A two-dimensional donor with Rashba coupling, in an in-plane Zeeman field

In effective atomic units, H = ½p² + (σ_xp_y − σ_yp_x) − 0.1σ_x − 1/r, with Pauli matrices σ. Enclose E, the lowest level with odd parity under x → −x combined with σ_x, in the 2D continuum.

Bounds are rounded outwards (lower ones down, upper ones up), and each ε up to which W ≥ 0 is proved is rounded down. Gaps and percentages come from the printed numbers.

Without the attraction, H₀ has the lowest band ½p² − √((p_y − 0.1)² + p_x²). At its minimum the spin lies along the field, and the energy is E₀ = −1²/2 − 0.1 = −0.6. Below, a label (m, spin) stands for its normalized projection on the mirror sector, so that m = 0 with ↑ has the spinor (|↑⟩ − |↓⟩)/√2.

Absorbing the coupling into a matrix gauge field costs at most (1 + 1)/2, so the diamagnetic inequality gives E ≥ −2 − 1 − 0.1 = −3.1. Giving 0.33p² to the attraction puts its lowest level in this sector, n = 1/2, at −2/0.66. Then the band of H₀ − 0.33p² starts at −1²/0.68 − 0.1 = −267/170. Together, E ≥ −4.601. From above, the trial function e^(−λr) with n, m, spin = 1/2, 0, ↑ has ⟨H⟩ = 0.5λ² − 2λ + 0.1, and λ = 2 gives E ≤ −1.9.

To prove E ≥ ε, show that H − ε has no negative eigenvalue. For a share t of the kinetic energy, write H − ε = [t(p² + λ²)/2 − 1/r] + W. The bracket is diagonal in the Sturmians, which are Coulomb functions with the common exponent λ and ⟨1/r⟩ = 1. Its entries are tλn − 1, with n = radial nodes + |m| + ½, so only the first few are negative. If W ≥ 0, then W ≥ WP(PWP)⁻¹PW for any projector P (Aronszajn), and with P on a few Sturmians that leaves a finite matrix. For one function φ, with w = ⟨s, Wφ⟩ on each Sturmian s, the determinant changes sign, so that one negative eigenvalue is lifted, if ⟨φ, Wφ⟩ + Σw²/(tλn − 1) < 0. Sturmians left out of a table have w = 0.

Take t = 0.56, λ = 2.5 and ε = −3.03. Then the band of H₀ − 0.28p² starts at −1²/0.88 − 0.1 = −68/55. That is at least ε + tλ²/2 = −1.28, so W ≥ 0. For the single Sturmian φ with n, m, spin = 1/2, 0, ↑,
  Wφ = [0.55/r − 0.095 + (σ_xp_y − σ_yp_x) − 0.1σ_x]φ.
The table has each operator's element between s and φ at λ = 1. By scaling, w is their sum with the weights −0.095/2.5 = −0.038, 1 and −0.1/2.5 = −0.04, plus 0.55 for s = φ.
s (n, m, spin) | overlap | σ_xp_y − σ_yp_x | σ_x | w | tλn − 1 | w²/(tλn − 1)
1/2, 0, ↑ | 1/2 | 0 | −1/2 | 0.5510 | −0.3 | −1.012
3/2, 0, ↑ | −1/2 | 0 | 1/2 | −0.001000 | 1.1 | 9.1e-7
3/2, 1, ↓ | 0 | √2/2 | 0 | 0.7071 | 1.1 | 0.4545
The last column and ⟨φ, Wφ⟩ = 0.5510 add up to −0.0065 < 0. That lifts the bracket's only negative entry, so E ≥ −3.03.

A mixture φ = Σ c·s does better, at t = 0.52, λ = 2.5 and ε = −2.82. Then the band of H₀ − 0.26p² starts at −1²/0.96 − 0.1 = −137/120. That covers ε + tλ²/2 = −1.195. With ⟨X⟩ for ⟨s, Xφ⟩ at λ = 2.5,
  w = ⟨s, Wφ⟩ = 1.2·n·c − 0.305⟨1⟩ + ⟨σ_xp_y − σ_yp_x⟩ − 0.1⟨σ_x⟩.
s (n, m, spin) | c | ⟨1⟩ | ⟨σ_xp_y − σ_yp_x⟩ | ⟨σ_x⟩ | w | tλn − 1 | w²/(tλn − 1)
1/2, 0, ↑ | 20 | 4.000 | −4.243 | −4.000 | 6.937 | −0.35 | −137.5
3/2, 0, ↑ | 0 | −3.600 | 0 | 3.600 | 0.7380 | 0.95 | 0.57
3/2, 1, ↑ | 0 | 0 | 0 | −3.600 | 0.3600 | 0.95 | 0.14
3/2, 1, ↓ | −6 | −3.600 | 14.85 | 0 | 5.148 | 0.95 | 27.90
5/2, 0, ↑ | −1 | −1.000 | 4.243 | 1.000 | 1.448 | 2.25 | 0.93
5/2, 1, ↑ | 0 | 0 | 0 | 2.078 | −0.2078 | 2.25 | 0.019
5/2, 1, ↓ | 0 | 2.0785 | 0 | 0 | −0.6339 | 2.25 | 0.18
7/2, 0, ↑ | 0 | 0.6000 | 0 | −0.6000 | −0.1230 | 3.55 | 0.0043
7/2, 1, ↓ | 0 | 0 | −1.732 | 0 | −1.732 | 3.55 | 0.85
Here Σ cw = 106.4 and the last column sums to −106.9. Their total is negative, so E ≥ −2.82.

Now P takes all Sturmians with n ≤ N. The upper bound is Rayleigh–Ritz's in the same shells, with its own λ, and both are checked in interval arithmetic.
N | functions | λ | t | lower | upper | gap/binding | seconds, given λ
1/2 | 1 | 2.3 | 0.61 | −3.01 | −1.90 | 0.50 | 0.009
3/2 | 4 | 2.4 | 0.55 | −2.822 | −2.768 | 0.025 | 0.009
5/2 | 9 | 2.4 | 0.55 | −2.8045 | −2.8003 | 0.0019 | 0.009
9/2 | 25 | 2.4 | 0.55 | −2.8033275 | −2.803313 | 6.6e-6 | 0.01
13/2 | 49 | 2.4 | 0.55 | −2.803323466 | −2.803323422 | 2.0e-8 | 0.01
The binding energy obeys 2.203323422 ≤ E₀ − E ≤ 2.203323466, and relative gaps use its lower end. The earlier lower bounds fall short of the best upper one by 13% (diamagnetic inequality), 82% (shared kinetic energy), 10% (one-function projection) and 0.76% (mixture).

Perturbation theory from −2 adds 0.1 at first order, and −1 (|m| = 1) at second order. Its total, −2.9000, is below the best lower bound by 4.4% of the binding energy.

At N = 5/2 and λ = 2.4, a small t leaves more Sturmians with tλn < 1, and a large t makes W ≥ 0 fail sooner:
t | 1/(tλ) | W ≥ 0 is proved up to ε = | lower
0.06 | 6.94 | −0.805 | none found
0.1 | 4.17 | −0.944 | none found
0.3 | 1.39 | −1.679 | −2.8117
0.55 | 0.758 | −2.796 | −2.8045
0.77 | 0.541 | −4.492 | −4.50

The best Ritz function's moments (uncertified), with the first trial's in brackets, are ⟨1/r⟩ ≈ 4.13 (4.00), ⟨r⟩ ≈ 0.476 (0.500), ⟨σ_xp_y − σ_yp_x⟩ ≈ −1.63 (0) and ⟨σ_x⟩ ≈ −0.783 (−1.00). The weights of abs(m) = 0, 1 and 2 are 0.79846, 0.20148 and 5.9e-5.

Other levels, bounded the same way:
sector | level | lower | upper | level − E ≥ | ≤
even mirror parity | 1 | −2.9646 | −2.9644 | −0.1613 | −0.1610

The sector's lowest level of H + gσ_x is concave in g, and its slope is the mean ⟨σ_x⟩. So the chords between lower bounds at ±g and E ≤ −2.803323422 enclose that mean.
g | lower at g | lower at −g | mean ≥ | ≤
0.03 | −2.826938234 | −2.779934563 | −0.7872 | −0.7796
0.003 | −2.805674976 | −2.800974215 | −0.78386 | −0.78306
0.0003 | −2.803558516 | −2.803088439 | −0.78365 | −0.78327